Temple's bound by hand for the lowest Pᵉ level of charges −2, −1, +4 with masses 1, 2, ∞

Particles 1, 2 and 3 have charges −2, −1, +4 and masses 1, 2, ∞, and move in continuous space. With ħ = 1,
H = p₁²/2 + p₂²/4 − 8/r₁ − 4/r₂ + 2/r₁₂,
where r₁ and r₂ are measured from particle 3.
The Pᵉ sector has L = 1 and even parity. It has no s orbitals, so its continuum starts at E∞ = −8, the 2p energy of the pair (1, 3). Enclose its lowest level E₁ with a single exponential, relative to the binding energy B = E∞ − E₁.

Bounds are rounded outwards (lower ones down, upper ones up). Gaps and the final percentages come from the printed numbers.

The next level. Removing the positive term 2/r₁₂ lowers the first levels to −12 (2p2p), −88/9 (2p3p), −9 (2p4p) and −8.64 (2p5p). On 2p2p, 2p3p and 2p4p, r₁₂ has the matrix D ≈ [0.90234, −0.17152, −0.066461; −0.17152, 1.7035, −0.43474; −0.066461, −0.43474, 2.9584], and by Cauchy–Schwarz 1/r₁₂ is at least the operator that is D⁻¹ on them and 0 elsewhere (Bazley's projection). Adding 2D⁻¹ to their energies gives [−9.7293, 0.2511, 0.0879; 0.2511, −8.5302, 0.1890; 0.0879, 0.1890, −8.2942], with eigenvalues −9.7814, −8.6092 and −8.1631. 2p5p and the higher states stay put, so, rounding down, E₂ ≥ −8.64. With no level in between, (H − E₁)(H + 8.64) ≥ 0, which is Temple's E₁ ≥ ⟨H⟩ − σ²/(−8.64 − ⟨H⟩) for a state with ⟨H⟩ < −8.64 and variance σ².

An uncorrelated function. Take φ = A exp(−3.8r₁ − 3.2r₂), with wⱼ = xⱼ + iyⱼ, A = w₁z₂ − z₁w₂ and θᵢ the angle at particle i:
Hφ/φ = −9.78 − 0.4/r₁ − 0.8/r₂ + 2/r₁₂.
Here ⟨1/r₁⟩ = 1.9, ⟨1/r₂⟩ = 1.6 and ⟨1/r₁₂⟩ ≈ 1.13761, so ⟨H⟩ ≈ −9.7800 − 0.7600 − 1.2800 + 2.2752 = −9.5448, which rounds up to −9.544. Also ⟨1/r₁₂²⟩ ≈ 1.60436, ⟨1/r₁²⟩ = 361/75, ⟨1/(r₁r₁₂)⟩ ≈ 2.36200, ⟨1/r₂²⟩ = 256/75 and ⟨1/(r₂r₁₂)⟩ ≈ 2.05832. The covariances of 1/r₁, 1/r₂ and 1/r₁₂ are
[1.2033, 0, 0.20054; 0, 0.85333, 0.23814; 0.20054, 0.23814, 0.31020].
Weighted by the coefficients in Hφ/φ, the diagonal gives 0.1925 + 0.5461 + 1.2408 and the cross terms −1.0829, so σ² ≈ 0.8965. Subtracting 0.8965/0.904 gives −10.536 ≤ E₁ ≤ −9.544.

A correlated function. Take φ = A exp(−4r₁ − 3.8r₂ + 0.4r₁₂):
Hφ/φ = −11.73 − 0.2/r₂ + 0.8/r₁₂ + 1.6 cos θ₁ + 0.76 cos θ₂.
Here ⟨1/r₂⟩ ≈ 1.7597, ⟨1/r₁₂⟩ ≈ 1.1326, ⟨cos θ₁⟩ ≈ 0.66628 and ⟨cos θ₂⟩ ≈ 0.70135, so ⟨H⟩ ≈ −11.7300 − 0.3519 + 0.9061 + 1.0660 + 0.5330 = −9.5768, which rounds up to −9.576. The covariances of 1/r₂, 1/r₁₂, cos θ₁ and cos θ₂ are
[1.072, 0.2452, 0.1226, −0.1489; 0.2452, 0.2976, −0.04873, −0.05130; 0.1226, −0.04873, 0.09987, −0.02565; −0.1489, −0.05130, −0.02565, 0.08859].
Weighted by the coefficients in Hφ/φ, the diagonal gives 0.043 + 0.190 + 0.256 + 0.051 and the cross terms −0.361, so σ² ≈ 0.179. Subtracting 0.179/0.936 gives −9.768 ≤ E₁ ≤ −9.576.

For scale, a separate calculation with 126 Hylleraas terms gives −9.6114455 ≤ E₁ ≤ −9.6114398, whose upper end gives B ≈ 1.61. These are several choices of exp(−αr₁ − βr₂ + γr₁₂), some tuned on a coarse grid:
choice | α, β, γ | E₁ ≤ | σ² | E₁ ≥ | gap/B
hydrogenic | 4, 4, 0 | −9.375 | 1.64 | −11.61 | 1.4
tuned for ⟨H⟩ at γ = 0 | 3.8, 3.2, 0 | −9.544 | 0.8965 | −10.536 | 0.62
tuned for Temple at γ = 0 | 3.8, 3.2, 0 | −9.544 | 0.8965 | −10.536 | 0.62
tuned for ⟨H⟩ | 4, 3.4, 0.35 | −9.590 | 0.219 | −9.821 | 0.14
tuned for Temple | 4, 3.8, 0.4 | −9.576 | 0.179 | −9.768 | 0.12
exact cusps | 4, 4, 2/3 | −9.524 | 0.619 | −10.225 | 0.44

One more term, ψ = (1 + t f) A exp(−4r₁ − 3.8r₂ + 0.4r₁₂), with t chosen for the lower bound:
f | t | E₁ ≤ | σ² | E₁ ≥ | gap/B
r₁₂² | −0.029 | −9.571 | 0.167 | −9.751 | 0.11
r₁r₂ cos θ₃ | 0.13 | −9.582 | 0.124 | −9.714 | 0.082
(r₁ − r₂)² | 0.049 | −9.582 | 0.158 | −9.750 | 0.10
r₂² | 0.13 | −9.593 | 0.158 | −9.759 | 0.10
The table leaves out f = r₁₂, r₁r₂, r₁, r₂ and (r₁₂ − r₂), each of which removes under 3% of the lower bound's error. For f = r₁r₂ cos θ₃, in Lehmann's form, E₁ ≥ −8.64 + ‖(H + 8.64)ψ‖²/⟨ψ|H + 8.64|ψ⟩ ≈ −8.64 − (1.0567 − 0.76375t + 2.6411t²)/(0.93683 + 0.021551t − 0.38088t²), which at t = 0.13 is at least −9.714.

Measured from −9.6114398, that function's upper bound is 1.8% of B higher and its lower bound 6.4% lower, against 150% without repulsion. Bazley's small matrix itself gives E₁ ≥ −9.782, which is 11% lower.